Quadrupole sum rules for the m = 0 state of planar hydrogen, and the bounds that they give

In atomic units and the continuum, H = −½∇² − 1/r in the plane, and ψ is its nodeless state with m = 0, of energy E = −2. The operator W = (x + iy)² raises its angular momentum by 2. Let w be the weights of the normalized Wψ on the levels of H, continuum included, and ω their energies above E, in units of 2|E|. From the sums t_k = Σw/ωᵏ, bound J = Σwω/(ω² + ν²), this channel's part of the response at the imaginary frequency iν with ν = 1/3; and this channel's mean excitation energy I, defined by t₋₁ ln I = Σwω ln ω. Bounds are rounded outwards. Widths are taken from the printed bounds; other table entries, intermediate steps and diagnostics use unrounded values.

With s = 2r, the reduced radial function of Wψ is g = s^(5/2) e⁻ˢ, with the moments ⟨s⁻²⟩ = 1/5, ⟨s⁻¹⟩ = 2/5, ⟨s⟩ = 3, ⟨s²⟩ = 21/2 and ⟨s³⟩ = 42. In its channel, K = (H − E)/(2|E|) acts as K sʲg = [(j + 2)sʲ⁻¹ − ½j(j + 4)sʲ⁻²]g. Its lowest levels are ω₁ = ½(1 − (1/5)²) = 12/25 and ω₂ = ½(1 − (1/7)²) = 24/49, and the continuum starts at ½. Since Kg = 2g/s, t₋₁ = 4/5 and t₋₂ = 4/5.

Inverse powers stay polynomial (Dalgarno–Lewis). Matching from the top power down gives K⁻¹g = (5/12 + s/3)g, K⁻²g = (55/144 + 11s/36 + s²/12)g and K⁻³g = (397/864 + 397s/1080 + 173s²/1440 + s³/60)g. So t₁ = 5/12 + 1 = 17/12, t₂ = ‖K⁻¹g‖²/‖g‖² = 25/144 + 5/6 + 7/6 = 313/144, and likewise t₃ = 6089/1728, t₄ = 123301/20736 and t₅ = 12869623/1244160. All sums to t₁₈ take 28 ms in exact arithmetic. They are moments in u = 1/ω, which lies between 0 and 25/12. Gauss's rule with k free nodes matches 2k moments, and Radau's, with one more node fixed, matches 2k + 1. If a function's next derivative keeps one sign, so does the error of either.

J is the integral of v/(1 + v/9) over v = u², with weights wω whose moments are t₋₁, t₁, t₃, …; these rules are its Padé approximants. The mean is t₁/t₋₁ = 85/48, and the function is concave, so J ≤ (17/12)/(1 + 85/432) = 612/517 ≈ 1.184. The odd derivatives are positive, so a node at v = 0 gives a lower bound, with no use of the gap. The other node is t₃/t₁ = 6089/2448, so J ≥ (17/12)/(1 + 6089/22032) = 31212/28121 ≈ 1.109.
k | last sum used | Radau | Gauss | width/J
1 | t₃ | 1.109 | 1.184 | 6.7%
2 | t₇ | 1.11944 | 1.12022 | 0.070%
3 | t₁₁ | 1.1195327 | 1.1195407 | 0.00071%
4 | t₁₅ | 1.119533584 | 1.119533664 | 7.1×10⁻⁶%
The closed-form spectrum gives J = 1.11953 to six digits (uncertified).

For I, −ln u has positive even derivatives, so Gauss's rule for the weights wω is too low. Those of −u ln u are negative, so the rule for wω² is too high. One node each gives t₋₁/t₀ = 4/5 ≤ I ≤ t₋₂/t₋₁ = 1. Two nodes are the roots of 5/4 − 29u/12 + u² and of 5/6 − 25u/12 + u². They put 0.3636 at 0.7500 and 0.4364 at 1.667 in the first case, and 0.4332 at 0.5399 and 0.3668 at 1.543 in the second.
k | last sum used | lower | upper | width/I
1 | t₀ | 0.80 | 1.00 | 23%
2 | t₂ | 0.862 | 0.881 | 2.2%
3 | t₄ | 0.8706 | 0.8747 | 0.47%
4 | t₆ | 0.8724 | 0.8737 | 0.15%
5 | t₈ | 0.87294 | 0.87343 | 0.056%
6 | t₁₀ | 0.87313 | 0.87335 | 0.025%
The closed-form spectrum gives I = 0.873291 to six digits (uncertified).